Weighted clusters for the spin-1 bilinear-biquadratic model on the J₁–J₂ honeycomb lattice, J = (−1, −1), b = 1.5

Spins 1 sit on the infinite J₁–J₂ honeycomb lattice. Its 2D cell has two sites (A1, A2), and A2(−1,0) is A2 shifted by (−1,0) cells. Each cell's nine bonds form two symmetry classes:
class 1, J₁ = −1: A1–A2, A1–A2(−1,0), A1–A2(0,−1) (first neighbours, making a connected net)
class 2, J₂ = −1: A1–A1(1,0), A1–A1(0,1), A1–A1(1,−1), A2–A2(1,0), A2–A2(0,1), A2–A2(1,−1) (second neighbours, making separate nets)
H = Σ J [Sᵢ·Sⱼ + b (Sᵢ·Sⱼ)²] counts each bond once, with b = 1.5 and ħ = 1. Bound the ground-state energy per site, e.

Bounds are rounded outwards (lower ones down, upper ones up), and a tiny safety margin can shift even round values. Gaps and percentages come from the printed numbers.

Let c₁, c₂ be the means of ⟨S·S⟩ over each class and q₁, q₂ those of ⟨(S·S)²⟩ over each class. Then e = −1.5 c₁ − 3c₂ − 2.25 q₁ − 4.5 q₂. One bond has S·S = −2, −1, 1 at total spin 0, 1, 2, with levels −4, −0.5, −2.5. Term by term, e ≥ −(9/2) × 4 = −18.0000.

Any state bounds e from above. These repeat a unit along the given cell vectors, perhaps with commuting or disjoint gates on top, so that interval arithmetic can evaluate them on the infinite lattice.
optimized unit | repeated by | e ≤
two unentangled spins | (1,0) (0,1) | −13.5 + 10⁻⁶
one 10-site cluster | (2,−3) (1,1) | −13.5706
one 10-site cluster joined by three 3-site gates | (2,−3) (1,1) | −13.6031

For Anderson's cluster bound, spread one cell's total couplings, −3 for c₁, −6 for c₂, −4.5 for q₁ and −9 for q₂, over the matching terms in a cluster, to make an operator W. Averaged over its symmetry copies, ⟨W⟩ = 2e in the ground state, so e ≥ λ/2 for its lowest eigenvalue λ. The weights can be tuned, and other terms added with weights that cancel over equivalent places, since neither changes that average. These are six of 42 clusters tried with tuned weights, each the best trade-off of bound and simplicity in its size range, except III, picked as a weaker contrast:
I, A1 with three of its nine neighbours: A1, A2, A2(−1,0), A2(0,−1)
II, a triangle with two of its 14 neighbours: A1, A2, A1(1,0), A1(0,1), A1(1,−1)
III, a class-2 triangle with three of its 15 neighbours: A1, A1(1,0), A1(1,−1), A2, A2(0,−1), A2(1,−1)
IV, A1 with three of its nine neighbours and three further sites: A1, A2, A2(−1,0), A2(0,−1), A2(1,−1), A2(−1,1), A2(−1,−1)
V, A1 with seven of its nine neighbours: A1, A2, A2(−1,0), A2(0,−1), A1(−1,0), A1(0,−1), A1(1,−1), A1(−1,1)
VI, A1 with its nine neighbours: A1, A2, A2(−1,0), A2(0,−1), A1(1,0), A1(−1,0), A1(0,1), A1(0,−1), A1(1,−1), A1(−1,1)

The table has certified lower bounds on e, with the number of free weights in brackets. The gap is from a row's best bound to the best trial state's energy, relative to 4.6031, that state's depth below the infinite-temperature energy −9.
cluster | sites | bonds by class | equal weights | tuned weights | added pair terms | added four-site terms | gap | seconds
I | 4 | 3+3 | −15.0001 | none free | none free | none free | 30% | <0.1
II | 5 | 3+5 | −14.4578 | −14.4190 (6) | none free | −14.4190 (7) | 18% | 0.2
III | 6 | 6+6 | −14.5105 | none free | none free | none free | 20% | 0.1
IV | 7 | 3+9 | −14.2402 | −14.2000 (2) | none free | none free | 13% | 0.3
V | 8 | 7+10 | −14.2454 | −14.1480 (16) | −14.1429 (20) | −14.1429 (53) | 12% | 14
VI | 10 | 9+15 | −14.0987 | −14.0001 (8) | none free | not run | 8.6% | 13
On VI, tuned weights close 20% of the gap from −14.0987 and added pair terms none. The 5 sites of II beat the 6 of III by 0.0915.

Number the sites of VI from 1 to 10. Each row's terms share its weight evenly.
for | terms | equal weight | mean in a ground state of that W | tuned weight
c₁ | 1–2, 1–3, 1–4 | −1 | −0.199 | −1
c₁ | 2–5, 2–7, 3–6, 3–10, 4–8, 4–9 | −2 | −0.313 | −2
c₂ | 1–5, 1–6, 1–7, 1–8, 1–9, 1–10 | −2.4 | −0.234 | −2.1
c₂ | 2–3, 2–4, 3–4 | −1.2 | −0.331 | −1.6
c₂ | 5–7, 6–10, 8–9 | −1.2 | −0.417 | −0.9
c₂ | 5–9, 6–8, 7–10 | −1.2 | −0.394 | −1.4
q₁ | 1–2, 1–3, 1–4 | −1.5 | 2.190 | −2.5
q₁ | 2–5, 2–7, 3–6, 3–10, 4–8, 4–9 | −3 | 2.299 | −2
q₂ | 1–5, 1–6, 1–7, 1–8, 1–9, 1–10 | −3.6 | 2.223 | −5.1
q₂ | 2–3, 2–4, 3–4 | −1.8 | 2.317 | −1.6
q₂ | 5–7, 6–10, 8–9 | −1.8 | 2.405 | −0.9
q₂ | 5–9, 6–8, 7–10 | −1.8 | 2.373 | −1.4
Equal weights let q₂ be 2.223 on 1–5 but 2.405 on the equivalent 5–7. Tuning gives these two terms the weights −0.85 and −0.30, and both means become 2.222 in a mixture of the tuned W's lowest states. For total Sᶻ = 0, 1, 2, 3, 4, W's lowest levels are −28.0000, −27.8829, −27.8829, −27.5967, −27.5967, and no other sector goes below the least of them. With these rounded weights, interval Cholesky factorization proves W ≥ −28.0001, so e ≥ −14.0001.

So −14.0001 ≤ e ≤ −13.6031, which is 0.1031 to 0.5001 below the unentangled state's −13.5.
uncertified mean | optimum of cluster VI | best trial state | difference × coefficient in e
c₁ | −0.2222 | −0.0958 | −0.1896
c₂ | −0.2222 | −0.0769 | −0.4359
q₁ | 2.2222 | 2.0865 | 0.3053
q₂ | 2.2222 | 2.0628 | 0.7173
The last column adds up to 0.3971, which differs from cluster VI's gap of 0.3970 owing to rounding.

Retuning cluster V, without added terms, at other values of b gives these bounds, beside its uncertified means:
b | e ≥ | c₁ | c₂ | q₁ | q₂
0 | −4.5001 | 1.00 | 1.00 | 1.00 | 1.00
0.5 | −6.7501 | 1.00 | 1.00 | 1.00 | 1.00
1 | −9.0001 | 0.21 | 0.21 | 1.79 | 1.79
2 | −19.3012 | −0.25 | −0.32 | 2.24 | 2.31
2.5 | −24.4566 | −0.24 | −0.32 | 2.23 | 2.32
3.5 | −34.7703 | −0.23 | −0.33 | 2.22 | 2.33
Used as a trial state at another b, the original ground state has energy e + (−1.5 q₁ − 3q₂)(b − 1.5), which can't be below that row's bound. Since e ≤ −13.6031, b = 3.5 gives 1.5 q₁ + 3q₂ ≤ (−34.7703 + 13.6031)/(−2) ≤ 10.584 and b = 1 gives 1.5 q₁ + 3q₂ ≥ (−9.0001 + 13.6031)/0.5 ≥ 9.206.